Temple and Schur bounds for Cu₂Ni₂ as an open chain of 4

Sites 1, 4 are Cu²⁺ (s = 1/2); sites 2, 3 are Ni²⁺ (s = 1). H = Σ J Sᵢ·Sⱼ over 3 bonds (model values, cm⁻¹):
J = 70 on 3–4
J = 60 on 1–2
J = 7 on 2–3
Bound E(S), the lowest energy of total spin S, and find the ground state's spin.

Bounds are rounded outwards (lower ones down, upper ones up), and the squared elements w and the terms of Schur's sum are rounded up. Errors and differences come from the printed numbers.

With S(…) summing spins, H is H₀ = 60 S₁·S₂ + 70 S₃·S₄ plus V = 7 S₂·S₃. If S(1,2) and S(3,4) have spins a and b, H₀ has Kambe's levels ε = 30 a(a+1) + 35 b(b+1) − 178.75. Also 7 S₂·S₃ ≥ −7×1×(1 + 1) = −14.

By Weyl, a sector's nth level is at least its nth ε − 14; ρ is this bound for n = 2. Its first Kambe state has ⟨H⟩ = η ≥ E, where each bond of V adds J × projection factors × the dot product of the groups it joins. V's squared elements w to other states follow from 6j symbols, and only nonzero ones are listed. Temple gives E ≥ η − Σw/(ρ − η) if η < ρ. The Schur complement gives E ≥ L if L < ρ and Σ w/(ε − 14 − L) ≤ η − L.

S = 1, 4 multiplets: (a, b) = (1/2, 1/2) at ε = −130, (3/2, 1/2) at −40, (1/2, 3/2) at −25, (3/2, 3/2) at 65.
  η = −130 + 7×(4/3)×(4/3)×(1/4) = −1142/9, between −126.8889 and −126.8888, and ρ = −54.
  To (3/2, 1/2) at −40: w = 7²×32/81 < 19.36
  To (1/2, 3/2) at −25: w = 7²×32/81 < 19.36
  To (3/2, 3/2) at 65: w = 7²×10/81 < 6.05
  Temple: E ≥ −126.8889 − 44.77/72.8888 ≥ −127.504.
  Schur: L = −127.406 works, as 19.36/73.406 + 19.36/88.406 + 6.05/178.406 ≤ 0.2638 + 0.219 + 0.034 = 0.5168 ≤ 0.5171.

S = 0, 2 multiplets: (a, b) = (1/2, 1/2) at ε = −130, (3/2, 3/2) at 65.
  η = −130 + 7×(4/3)×(4/3)×(−3/4) = −418/3, between −139.3334 and −139.3333, and ρ = 51.
  To (3/2, 3/2) at 65: w = 7²×2/9 < 10.89
  Temple: E ≥ −139.3334 − 10.89/190.3333 ≥ −139.391.
  Schur: L = −139.391 works, as 10.89/190.391 ≤ 0.0572 ≤ 0.0576.

Diagonalization certifies −127.36490 ≤ E(1) ≤ −127.36489. Errors from that upper end, relative to η − E ≈ −126.8888 + 127.36489 = 0.47609, with Schur and Ritz keeping the lowest Kambe states exactly:
  Weyl: ≥ −144 (3494%)
  Temple: ≥ −127.504 (29%)
  1 state: ≥ −127.406 (8.6%), ≤ −126.8888 (100%)
  2 states: ≥ −127.385 (4.2%), ≤ −127.132 (49%)
  3 states: ≥ −127.36563 (0.16%), ≤ −127.340 (5.2%)
Second-order perturbation theory, −126.8888 − 19.36/90 − 19.36/105 − 6.05/195 ≈ −127.319, is too high by 9.6% of η − E.

For other spins Weyl gives E(2) ≥ −54 from (3/2, 1/2), E(3) ≥ 51 from (3/2, 3/2). So S = 0 is lowest, by between −127.3649 + 139.3333 = 11.9684 and −127.36489 + 139.391 = 12.02611 cm⁻¹.